Sharing the field among bonds: the XYZ model in a field on a strip of three triangles

Each site has a spin ½ with Pauli matrices X, Y, Z, and a string is a product of these. Enclose the lowest eigenvalue E₀ of
  (a) H = −8X₁X₂ − 3Y₁Y₂ + Z₁Z₂ − 7X₁X₃ − 2Y₁Y₃ + 2Z₁Z₃ − 8X₂X₃ − 3Y₂Y₃ + Z₂Z₃ − 9X₂X₄ − 4Y₂Y₄ − 8X₃X₄ − 3Y₃Y₄ + Z₃Z₄ − 7X₃X₅ − 2Y₃Y₅ + 2Z₃Z₅ − 8X₄X₅ − 3Y₄Y₅ + Z₄Z₅ − 12Z₁ − 18Z₂ − 24Z₃ − 18Z₄ − 12Z₅
  (b) H = −9X₁X₂ − 4Y₁Y₂ − 7X₁X₃ − 2Y₁Y₃ + 2Z₁Z₃ − 9X₂X₃ − 4Y₂Y₃ − 9X₂X₄ − 4Y₂Y₄ − 9X₃X₄ − 4Y₃Y₄ − 7X₃X₅ − 2Y₃Y₅ + 2Z₃Z₅ − 9X₄X₅ − 4Y₄Y₅ − 12Z₁ − 18Z₂ − 24Z₃ − 18Z₄ − 12Z₅
  (c) H = −4X₁X₂ − Y₁Y₂ − 5X₁X₃ − Y₁Y₃ − 3X₂X₃ − Y₂Y₃ − Z₂Z₃ − 3X₂X₄ − Y₂Y₄ − Z₂Z₄ − 3X₃X₄ − Y₃Y₄ − Z₃Z₄ − 5X₃X₅ − Y₃Y₅ − 4X₄X₅ − Y₄Y₅ − 4Z₁ − 6Z₂ − 6Z₃ − 6Z₄ − 4Z₅
  (d) H = −19X₁X₂ − 3Y₁Y₂ − Z₁Z₂ − 7X₁X₃ + Y₁Y₃ + 2Z₁Z₃ − 10X₂X₃ − 2Y₂Y₃ − Z₂Z₃ − 9X₂X₄ − Y₂Y₄ − 10X₃X₄ − 2Y₃Y₄ − Z₃Z₄ − 7X₃X₅ + Y₃Y₅ + 2Z₃Z₅ − 19X₄X₅ − 3Y₄Y₅ − Z₄Z₅ − 9Z₁ − 12Z₂ − 12Z₃ − 12Z₄ − 9Z₅

Bounds are rounded outwards (lower ones down, upper ones up). Percentages come from the rounded numbers as printed.

(a) Giving each term its own lowest eigenvalue, E₀ ≥ −167. On one bond, ZZ = q = ±1 is conserved, so YY = −qXX and the second Z is q times the first. That leaves two anticommuting strings, so xXX + yYY + zZZ with fields −b and −b′ has the lowest level qz − √((x − qy)² + (b + qb′)²), listed below for q = 1 and then −1. Each site's field may be divided among its bonds so as to raise the total. Split H into the left sides of
  −8X₁X₂ − 3Y₁Y₂ + Z₁Z₂ − 6Z₁ − 6Z₂ ≥ min(1 − √(5² + 12²), −1 − √(11² + 0²)) = −12
  −7X₁X₃ − 2Y₁Y₃ + 2Z₁Z₃ − 6Z₁ − 6Z₃ ≥ min(2 − √(5² + 12²), −2 − √(9² + 0²)) = −11
  −8X₂X₃ − 3Y₂Y₃ + Z₂Z₃ − 6Z₂ − 6Z₃ ≥ −12
  −9X₂X₄ − 4Y₂Y₄ − 6Z₂ − 6Z₄ ≥ min(−√(5² + 12²), −√(13² + 0²)) = −13
  −8X₃X₄ − 3Y₃Y₄ + Z₃Z₄ − 6Z₃ − 6Z₄ ≥ −12
  −7X₃X₅ − 2Y₃Y₅ + 2Z₃Z₅ − 6Z₃ − 6Z₅ ≥ −11
  −8X₄X₅ − 3Y₄Y₅ + Z₄Z₅ − 6Z₄ − 6Z₅ ≥ −12
So E₀ ≥ −83.

Both values of q tie on every bond, as these fields are tuned to make a product state exact. With ⟨Z⟩ = 2/3 and ⟨X⟩ = √5/3 on every site, ⟨H⟩ = −55·(5/9) + 8·(4/9) − 84·(2/3) = −83. The bounds meet, so E₀ = −83.

(b) Term by term, E₀ ≥ −171. Split H into the left sides of
  −9X₁X₂ − 4Y₁Y₂ − 6Z₁ − 6Z₂ ≥ −13
  −7X₁X₃ − 2Y₁Y₃ + 2Z₁Z₃ − 6Z₁ − 6Z₃ ≥ −11
  −9X₂X₃ − 4Y₂Y₃ − 6Z₂ − 6Z₃ ≥ −13
  −9X₂X₄ − 4Y₂Y₄ − 6Z₂ − 6Z₄ ≥ −13
  −9X₃X₄ − 4Y₃Y₄ − 6Z₃ − 6Z₄ ≥ −13
  −7X₃X₅ − 2Y₃Y₅ + 2Z₃Z₅ − 6Z₃ − 6Z₅ ≥ −11
  −9X₄X₅ − 4Y₄Y₅ − 6Z₄ − 6Z₅ ≥ −13
So E₀ ≥ −87.

With ⟨Z⟩ = 2/3 and ⟨X⟩ = √5/3 on every site, ⟨H⟩ = −59·(5/9) + 4·(4/9) − 84·(2/3) = −87. The bounds meet, so E₀ = −87.

(c) Term by term, E₀ ≥ −63. Split H into the left sides of
  −4X₁X₂ − Y₁Y₂ − 2Z₁ − 2Z₂ ≥ min(−√(3² + 4²), −√(5² + 0²)) = −5
  −5X₁X₃ − Y₁Y₃ − 2Z₁ − 3Z₃ ≥ min(−√(4² + 5²), −√(6² + 1²)) = −√41
  −3X₂X₃ − Y₂Y₃ − Z₂Z₃ − 2Z₂ − (1/2)Z₃ ≥ min(−1 − √(2² + (5/2)²), 1 − √(4² + (3/2)²)) = −1 − √41/2
  −3X₂X₄ − Y₂Y₄ − Z₂Z₄ − 2Z₂ − (1/2)Z₄ ≥ −1 − √41/2
  −3X₃X₄ − Y₃Y₄ − Z₃Z₄ − (5/2)Z₄ ≥ min(−1 − √(2² + (5/2)²), 1 − √(4² + (5/2)²)) = −1 − √41/2
  −5X₃X₅ − Y₃Y₅ − (5/2)Z₃ − (5/2)Z₅ ≥ min(−√(4² + 5²), −√(6² + 0²)) = −√41
  −4X₄X₅ − Y₄Y₅ − 3Z₄ − (3/2)Z₅ ≥ min(−√(3² + (9/2)²), −√(5² + (3/2)²)) = −3√13/2
So E₀ ≥ −8 − 3√13/2 − 7√41/2 ≥ −35.8193.

For an upper bound, take these blocks side by side (unnormalized, with Z = 1 on ↑):
  5|↑↑⟩ + 3|↑↓⟩ + 3|↓↑⟩ + 2|↓↓⟩ on sites 1 and 3, with ⟨X₁⟩ = ⟨X₃⟩ = 42/47, ⟨Y₁⟩ = ⟨Y₃⟩ = 0, ⟨Z₁⟩ = ⟨Z₃⟩ = 21/47, ⟨X₁X₃⟩ = 38/47, ⟨Y₁Y₃⟩ = −2/47
  2|↑⟩ + |↓⟩ on site 2, with ⟨X₂⟩ = 4/5, ⟨Y₂⟩ = 0, ⟨Z₂⟩ = 3/5
  7|↑↑⟩ + 4|↑↓⟩ + 3|↓↑⟩ + 2|↓↓⟩ on sites 4 and 5, with ⟨X₄⟩ = 29/39, ⟨Y₄⟩ = ⟨Y₅⟩ = 0, ⟨Z₄⟩ = ⟨X₄X₅⟩ = 2/3, ⟨X₅⟩ = 34/39, ⟨Z₅⟩ = 19/39, ⟨Y₄Y₅⟩ = −2/39
A term's mean is the product of its parts' means in the blocks. This gives ⟨H⟩ = −4·(42/47)·(4/5) − 5·(38/47) + 2/47 − 3·(4/5)·(42/47) − (3/5)·(21/47) − 3·(4/5)·(29/39) − (3/5)·(2/3) − 3·(42/47)·(29/39) − (21/47)·(2/3) − 5·(42/47)·(34/39) − 4·(2/3) + 2/39 − 4·(21/47) − 6·(3/5) − 6·(21/47) − 6·(2/3) − 4·(19/39) ≤ −34.2757.

Hence −35.8193 ≤ E₀ ≤ −34.2757, a gap of 4.5% of the trial energy's depth below the spectrum's mean (at 0). Numerically (uncertified) E₀ ≈ −34.6165, so the lower bound has 78% of the slack.

(d) Term by term, E₀ ≥ −156. Split H into the left sides of
  −19X₁X₂ − 3Y₁Y₂ − Z₁Z₂ − 6Z₁ − 6Z₂ ≥ min(−1 − √(16² + 12²), 1 − √(22² + 0²)) = −21
  −7X₁X₃ + Y₁Y₃ + 2Z₁Z₃ − 3Z₁ − 3Z₃ ≥ min(2 − √(8² + 6²), −2 − √(6² + 0²)) = −8
  −10X₂X₃ − 2Y₂Y₃ − Z₂Z₃ − 3Z₂ − 3Z₃ ≥ min(−1 − √(8² + 6²), 1 − √(12² + 0²)) = −11
  −9X₂X₄ − Y₂Y₄ − 3Z₂ − 3Z₄ ≥ min(−√(8² + 6²), −√(10² + 0²)) = −10
  −10X₃X₄ − 2Y₃Y₄ − Z₃Z₄ − 3Z₃ − 3Z₄ ≥ −11
  −7X₃X₅ + Y₃Y₅ + 2Z₃Z₅ − 3Z₃ − 3Z₅ ≥ −8
  −19X₄X₅ − 3Y₄Y₅ − Z₄Z₅ − 6Z₄ − 6Z₅ ≥ −21
So E₀ ≥ −90.

With ⟨Z⟩ = 1/3 and ⟨X⟩ = 2√2/3 on every site, ⟨H⟩ = −81·(8/9) − 54·(1/3) = −90. The bounds meet, so E₀ = −90.